Is there a complete gap above band 1 of a square lattice with plane group p4?

An atom in the infinite continuum has H = −∇² + V with

V = −3 (cos 2x + cos 2y) − 4 [cos(2x − y) + cos(x + 2y)].

Lengths are in units of a/2π and energies of (2πħ/a)²/2m, for a square of side a. Reciprocal vectors G = (h, j) have integer entries, and |G|² = h² + j². Bound Δ = min E₂(k) − max E₁(k), over the whole Brillouin zone of the primitive cell.

Bounds are rounded outwards (lower ones down, upper ones up), and squared distances are rounded up. Percentages and bounds on Δ come from the printed numbers, unless marked “before rounding” or “by slope”.

Term by term, V ≥ v = −(3×2 + 4×2) = −14. Treated as separate oscillators (uncertified), the wells give Δ ≈ 4.2.

well at (in units of π) | per primitive cell | V | curvatures κ | quanta √(2κ) | lowest level
(0, 0) | 1 | −14.0 | 32.0, 32.0 | 8.00, 8.00 | −6.0
(0.29, 0.88) | 4 | −7.7 | 10.0, 27.3 | 4.47, 7.39 | −1.8

Symmetry and time reversal leave 1/4 of the zone, a triangle with corners Γ = (0, 0), M = (1/2, 1/2) and M′ = (1/2, −1/2), where |k|² ≤ 1/2. Plane waves up to a cutoff give upper bounds. On the rest H(k) ≥ d(G) = (|G| − |k|max)² − 14. If every d exceeds −2.9, subtracting Σ V|G⟩⟨G|V/(d + 2.9) over them (Schur) gives a lower matrix, whose levels below −2.9 are lower bounds at every k. Where a coarse search puts the edges, the two matrices give:

G² up to | waves | least d | E₁ at M | E₂ at Γ
2 | 9 | (√4 − 0.707)² − 14 ≈ −12.3 | ≤ −2.55, no lower bound | ≤ −1.15, no lower bound
5 | 21 | (√8 − 0.707)² − 14 ≈ −9.5 | ≤ −4.69, no lower bound | ≤ −2.43, no lower bound
13 | 45 | (√16 − 0.707)² − 14 ≈ −3.2 | ≤ −6.19, no lower bound | ≤ −2.91, no lower bound
29 | 97 | (√32 − 0.707)² − 14 ≈ 10.5 | [−6.653, −6.609] | [−3.0054, −2.9999]
53 | 177 | (√58 − 0.707)² − 14 ≈ 33.7 | [−6.62919, −6.62890] | [−3.00222, −3.00217]

With 177 waves, the symmetry points and corners show that Δ ≤ −3 + 6.63 = 3.63:

k | levels for V = 0 | E₁ | E₂
Γ | 0, 1 (×4) | [−6.63, −6.62] | [−3.01, −3.00]
X = (1/2, 0) | 1/4 (×2) | [−6.63, −6.62] | [−2.98, −2.97]
M | 1/2 (×4) | [−6.63, −6.62] | [−2.98, −2.97]

In between, use that H(k) − |k|² is affine in k. Cut the domain into six cells and freeze the lowest state of each centre. Its energy is at least E₁ and convex in k, so the corners prove E₁ ≤ −6.55:

corners | top Ritz value there
Γ, (1/4, 1/4), (1/2, 0) | −6.55, −6.60, −6.55
Γ, (1/2, 0), (1/4, −1/4) | −6.55, −6.55, −6.60
(1/4, −1/4), (1/2, −1/4), M′ | −6.59, −6.61, −6.59
(1/4, −1/4), (1/2, 0), (1/2, −1/4) | −6.59, −6.59, −6.61
(1/4, 1/4), (1/2, 1/4), (1/2, 0) | −6.59, −6.61, −6.59
(1/4, 1/4), M, (1/2, 1/4) | −6.59, −6.59, −6.61

For E₂, cut the domain afresh, and in each cell add to the lower matrix a large multiple of the projector on the centre's lowest state. That has rank one, so the least eigenvalue μ is still at most E₂. For any point c, μ − |k − c|² is concave in k, so its least value at the corners bounds the whole cell. With rounded entries this gives E₂ ≥ −3.05:

corners | μ there | c | squared distance to c | least difference
Γ, (1/4, 0), (1/4, −1/4) | −3.01, −3.00, −2.99 | (0.11, −0.11) | 0.03, 0.04, 0.04 | −3.04
Γ, (1/4, 1/4), (1/4, 0) | −3.01, −2.99, −3.00 | (0.11, 0.11) | 0.03, 0.04, 0.04 | −3.04
(1/4, −1/4), (1/2, 0), M′ | −2.99, −2.98, −2.98 | (0.48, −0.25) | 0.06, 0.07, 0.07 | −3.05
(1/4, 0), (1/4, 1/4), (1/2, 0) | −3.00, −2.99, −2.98 | (0.34, 0.11) | 0.03, 0.03, 0.04 | −3.03
(1/4, 0), (1/2, 0), (1/4, −1/4) | −3.00, −2.98, −2.99 | (0.34, −0.11) | 0.03, 0.04, 0.03 | −3.03
(1/4, 1/4), M, (1/2, 0) | −2.99, −2.98, −2.98 | (0.48, 0.25) | 0.06, 0.07, 0.07 | −3.05

Conversely, E₁ ≥ −6.62918 at Γ and E₂ ≤ −3.00217 there too, so Δ ≤ 3.62701. The slack is the distance to that, as a share of its size. Now bisect the worst cell repeatedly, each half keeping its parent's bound if that is better. Here the corner values and distances aren't rounded. For comparison, the last column uses only that √(E + 14) has slope at most 1 in k, with at least as many cells.

cells | max E₁ ≤ | min E₂ ≥ | Δ ≥ | slack | time | Δ ≥, by slope
1 + 1 | −6.35 | −3.23 | 3.12 | 14% | 25 ms | −2.72
6 + 6 | −6.55 | −3.04 | 3.51 | 3.2% | 0.2 s | 0.47
24 + 24 | −6.611 | −3.006 | 3.605 | 0.61% | 0.8 s | 2.05
100 + 100 | −6.6246 | −3.0023 | 3.6223 | 0.13% | 3.2 s | 2.85
400 + 100 | −6.6279 | −3.0023 | 3.6256 | 0.039% | 5.5 s | 3.24
1600 + 100 | −6.62872 | −3.00222 | 3.62650 | 0.014% | 15 s | 3.44

So 3.62650 ≤ Δ ≤ 3.62701, and the gap is complete. Before rounding, the cutoff's uncertainty in the two levels behind the upper bound makes up 36% of this interval. Discarding the cells whose bounds rule them out puts the minimum within 0.045 of Γ, up to symmetry. The oscillator estimate is about 1.2 times the gap.

The same proof at other depths gives:

V scaled by | max E₁ | min E₂ | Δ
0.25 | [−0.24, −0.23] | [−0.03, −0.02] | [0.20, 0.22]
0.5 | [−2.01, −1.99] | [−0.83, −0.82] | [1.16, 1.19]
0.75 | [−4.22, −4.19] | [−1.85, −1.84] | [2.34, 2.38]
1 | [−6.62918, −6.62872] | [−3.00222, −3.00217] | [3.62650, 3.62701]